Li₂⁵⁺ along a magnetic field of 4.7e9 T

Nuclei of charges 3 and 3 are fixed on the z axis at −0.1 and 0.1, at distances r₁ and r₂ from the electron. In atomic units the nonrelativistic electron has H = ½(p + A)² − 10000 − 3/r₁ − 3/r₂, with A = 10000(−y, x, 0), so B = 20000, and the lowest Landau level is at 0. In the 3D continuum, enclose E, the lowest level with L_z = −3.

Bounds, including those on constants and percentages, are rounded outwards (lower ones down, upper ones up), as are the least and greatest depths. Gaps and percentages come from the printed numbers.

A share 0.0075 of p²/2 holds the united charge's level n = 4 at −1.125/0.0075, and lowers the Landau level by 40000(1 − √0.9925) ≈ 150.3, so E ≥ −301.

The Landau level n costs 20000n. Let Vₙ(z) be the attraction's element between levels 0 and n. A unit charge at the origin has V₀ = 100·[(15 − 18ζ² + 12ζ⁴ − 8ζ⁶)g + 30ζ − 16ζ³ + 8ζ⁵]/48, with ζ = 100·|z| and g = √π exp(ζ²) erfc ζ. That peaks at (5/16)√(10000π) ≤ 55.4, where (Vₙ/V₀)² = 1/16, 9/640 and 5/1024 for n = 1, 2, 3, and falls as 1/|z| − 0.0002/|z|³. On n ≥ 1, a computed matrix norm gives 1/r ≤ 0.43n√B, so the attraction uses at most 6·0.43/√20000 ≤ 0.019 of those levels' cost. Completing the square on them puts E between the lowest levels of the 1D wells V₀ (of all the nuclei) and
  W = V₀ + Y/0.981,  Y = Σ Vₙχₙ over all n ≥ 1.
Freezing z gives χₙ = Vₙ/(20000n), and Schur's test allows the smoothed χₙ = (20000n + ½p_z²)⁻¹Vₙ. The table's Y is summed from unrounded Vₙ.
z | axial attraction | V₀ | V₁ | V₂ | frozen Y | smoothed Y
0 | 60.0 | 58.8 | 0.558 | 0.012 | 1.6e-5 | 1.6e-5
0.1 | ∞ | 181 | 41.6 | 20 | 0.10 | 0.085
0.105 | 615 | 173 | 36.3 | 16 | 0.074 | 0.067
0.11 | 314 | 156 | 26.6 | 9.6 | 0.038 | 0.038
0.12 | 164 | 122 | 12.4 | 2.9 | 0.0079 | 0.0089
0.14 | 87.5 | 79.8 | 3.20 | 0.33 | 5.2e-4 | 5.8e-4
0.2 | 40.0 | 39.4 | 0.290 | 0.0062 | 4.2e-6 | 4.3e-6
0.5 | 12.5 | 12.5 | 0.00605 | 7.8e-6 | 1.8e-9 | 1.8e-9

The nodes of u″ = −q²u, q² = 2(depth + ε), count the levels below ε. Take ε = −91.3 with the frozen W's greatest depth in each step, and ε = −67 with V₀'s least. Start from u′(0) = 0, by symmetry, and carry q and u′/u unrounded.
z | greatest | q | final u′/u | least | q | final u′/u
0 to 0.04 | 68.8 | 6.71i | 1.76 | 58.8 | 4.05i | 0.650
0.04 to 0.06 | 86.1 | 3.22i | 1.90 | 68.6 | 1.79 | 0.579
0.06 to 0.074 | 110 | 6.12 | 1.34 | 85.9 | 6.15 | 0.0479
0.074 to 0.085 | 141 | 9.97 | 0.237 | 109 | 9.17 | −0.879
0.085 to 0.095 | 175 | 12.9 | −1.44 | 140 | 12.1 | −2.37
0.095 to 0.109 | 182 | 13.5 | −4.10 | 160 | 13.6 | −5.18
0.109 to 0.119 | 161 | 11.8 | −5.73 | 124 | 10.7 | −6.67
0.119 to 0.13 | 126 | 8.33 | −6.94 | 96.7 | 7.71 | −7.90
0.13 to 0.15 | 97 | 3.38 | −8.32 | 67.6 | 1.10 | −9.42
0.15 to 0.19 | 67.8 | 6.86i | −9.61 | 42.8 | 6.96i | −11.9
Beyond 0.19 the depths 43 and 0 add a node if u′/u < −9.83 and −11.6. With 0 and 1 nodes in z > 0, −91.3 ≤ E ≤ −67.

With fine steps, and χ₁ to χ_N smoothed and used in the trial f(z)(|0⟩ + Σχₙ|n⟩):
N | lower | upper | gap/binding | seconds
0 | −79.332 | −79.315 | 0.021% | 0.6
1 | −79.3313 | −79.3255 | 0.0073% | 0.6
3 | −79.3312 | −79.3265 | 0.0059% | 0.6
10 | −79.3312 | −79.3265 | 0.0059% | 0.6
Relative gaps use the electron's binding energy at the best upper bound, 79.3265, or about 2160 eV. The adiabatic approximation, which keeps V₀ alone, has its level between −79.3199 and −79.3156. So the fine steps account for a gap of at most 0.0055%, and that approximation misses between 0.0083% and 0.020% of the binding. The binding energy is overstated 3.8 times by the shared kinetic energy.

The adiabatic state has ⟨V₀⟩ ≈ 92.3 and √⟨z²⟩ ≈ 0.113 (uncertified), and rms distance from the axis √(8/20000) ≈ 0.0200.

At spacing R the nuclei repel with 9/R:
R | E from | to | total from | to
0.05 | −117.390 | −117.383 | 62.610 | 62.617
0.1 | −101.526 | −101.520 | −11.526 | −11.520
0.15 | −88.734 | −88.728 | −28.734 | −28.728
0.2 | −79.332 | −79.326 | −34.332 | −34.326
0.3 | −67.492 | −67.487 | −37.492 | −37.487
0.4 | −61.131 | −61.127 | −38.631 | −38.627
0.8 | −53.924 | −53.919 | −42.674 | −42.669
These points don't bracket a minimum. A lone Li²⁺ with L_z = −3 has its lowest level between −50.018 and −50.014, below every total here.